Error bounds on the quadrupole moment Θ_xx of borole

Borole, C₄H₅B, is the planar ring BH–CH–CH–CH–CH, numbered 1 to 5 in that order. The ring atoms lie on a circle in the yz plane, with z pointing from its centre to B1 and numbers increasing from +z towards +y, and outside bonds are radial. Its bonds, and their symmetric copies, are B1–C2 = 1.59, C2–C3 = 1.35, C3–C4 = 1.51, B–H = 1.19 and C–H = 1.09 Å. Ĥ is the Coulomb Hamiltonian of 4 π electrons (30 more are frozen) in 5 orbitals: π₁² π₂² of Hartree–Fock (RHF) in cc-pVDZ, and the 3 virtual π combinations closest to the STO-3G space. Its rounded integrals define a finite-basis problem, not the continuum one. Energies are in mEh, with totals counted from E(RHF) = −179.020 Eh. The Fock levels are π₁ −452 (28% each on C3 and C4), π₂ −310 (31% each on C2 and C5), π₃ 118 (46% on B1), π₄ 368 (31% each on C3 and C4) and π₅ 375 (48% on B1). Percentages are uncertified weights of orbitals on atoms and, below, of vectors in excitations i → a of the RHF determinant (only the largest are listed).

ψ is the lowest of 28 ¹A₁ states (in C₂v), and A is the quadrupole moment Θ_xx, ½Σq(3x² − r²) over all charges q, about the centre of nuclear charge (in ea₀²). Operators are projected on these states. Atomic orbitals are the valence STO-3G functions, projected on the active orbitals and Löwdin-orthogonalized. Enclose ⟨A⟩ in ψ from the means E, a and standard deviations σ, Δ of Ĥ, A in trial states φ: the normalized Møller–Plesset wavefunctions through a given order. A sharp floor under the second level may be used. Bounds are rounded outwards. Widths are taken from the printed bounds; other table entries, intermediate steps and diagnostics use unrounded values.

As an exception, ratios quoted in the text come from the printed numbers. Bounds on sin θ are rounded up, and the worst-case cos θ down.

The one-electron matrix of A has the rounded eigenvalues 0.414, 1.288, 1.794, 2.202, 2.432, and the nuclei and frozen electrons add −6.007. Filling the unrounded ones from either end with 2 pairs gives A₋ = −2.61 ≤ A ≤ A₊ = 3.27. Shell by shell, RHF gives −6.007 (nuclei and frozen electrons) + 2×0.456 (π₁) + 2×1.307 (π₂) ≈ −2.48. The determinant's Δ² = 2×0.289² (π₁ → π₅) + 2×0.129² (π₂ → π₄) + … ≈ 0.447², and its σ² = 197² is 32% π₁ π₂ → π₃ π₄, 15% π₂² → π₄² and 15% π₁ π₂ → π₄ π₅. The second ¹A₁ level (53% π₂² → π₃²), rounded down, is β = 243. A verified Cholesky factorization of Ĥ − β plus a rank-one term proves that only ψ lies below it (this step needs the whole matrix, and is not timed below).

Write ψ = φ cos θ + χ sin θ, with χ ⊥ φ. Any admixture of levels above β adds to the spread of φ's energy, so (Temple, Eckart) tan θ ≤ σ/(β − E), which for order 1 is 87.73/(243 + 41.8): at worst, sin θ = 0.295 and cos θ = 0.9554. If B ⪰ 0 has mean b in φ, Cauchy–Schwarz gives ⟨B⟩ ≥ ⟨ψ|B|φ⟩²/b ≥ (b cos θ − Δ sin θ)²/b for a positive bracket (Weinhold). Here a = −2.430 and Δ = 0.5502. For B = A + 2.61 the bracket is 0.180×0.9554 − 0.5502×0.295 = 0.010, which adds next to nothing to A₋. For B = 3.27 − A the bracket is 5.700×0.9554 − 0.5502×0.295 = 5.283, so ⟨A⟩ ≤ 3.27 − 5.283²/5.700 ≈ −1.6.

The same steps for each trial state, with the milliseconds taken to find it, give:
φ | dimension | ms | E | σ | a | Δ | sin θ ≤ | lower | upper
RHF | 1 | <0.1 | 0.0 | 197 | −2.481 | 0.447 | 0.630 | A₋ | 0.23
order 1 | 16 | 0.1 | −41.8 | 87.7 | −2.430 | 0.550 | 0.295 | A₋ | −1.63
order 2 | 28 | 0.2 | −50.4 | 43.2 | −2.379 | 0.644 | 0.146 | −2.54 | −2.07
order 3 | 28 | 0.2 | −52.4 | 22.3 | −2.350 | 0.692 | 0.0755 | −2.45 | −2.21
order 4 | 28 | 0.2 | −52.9 | 11.7 | −2.334 | 0.715 | 0.0395 | −2.39 | −2.26
order 6 | 28 | 0.3 | −53.1 | 3.19 | −2.324 | 0.731 | 0.0108 | −2.340 | −2.307
order 8 | 28 | 0.3 | −53.1 | 0.930 | −2.3217 | 0.734 | 0.00315 | −2.3264 | −2.3170

The RHF value, −2.48094, is first excluded by order 3, and order 8 proves that correlation in this space raises ⟨A⟩ by 0.1545 to 0.1640 ea₀². ⟨A⟩ is negative, as order 1 is the first to prove. The width at order 8 is 5.9% of 0.160, the distance from RHF's −2.481 to the uncertified true −2.321.

Diagonalization (uncertified) gives E₀ = −53.14 and ⟨A⟩ = −2.32145, and locates the slack. For some of the trial states, the table compares the bound on sin θ that an exact E₀ would allow with the true value, and then shows what the error χ is made of and how much it changes ⟨A⟩:
φ | E − E₀ | Eckart's √((E − E₀)/(β − E₀)) | true sin θ | χ | cosine of χ and (A − a)φ | linear term, sin 2θ ⟨χ, Aφ⟩ | ⟨A⟩ − a
order 1 | 11 | 0.20 | 0.14 | 90% doubles | 0.48 | 0.071 | 0.11
order 2 | 2.8 | 0.097 | 0.070 | 83% doubles | 0.54 | 0.049 | 0.058
order 3 | 0.72 | 0.050 | 0.037 | 79% doubles | 0.50 | 0.026 | 0.028
order 4 | 0.19 | 0.026 | 0.020 | 79% doubles | 0.43 | 0.012 | 0.013
order 6 | 0.017 | 0.0075 | 0.0065 | 83% doubles | 0.24 | 0.0022 | 0.0023

At order 2, the bound on sin θ is 2.1 times the truth: it allows for an error only 296 above E₀, while the root-mean-square excitation is 617.

With order 8's sin θ ≤ 0.00315, other observables are bounded too:
observable | range | RHF | a | Δ | lower | upper
C4–C5 spin correlation, the scalar product of the π spins on the two atoms, averaged over its C₂v images | [−0.75, 0.25] | −0.3345 | −0.4632 | 0.266 | −0.4649 | −0.4614
dipole moment μ_z, Σqz over all charges q, about the centre of nuclear charge (in D) | [−21.2, 12.5] | −0.823 | −0.655 | 4.92 | −0.686 | −0.623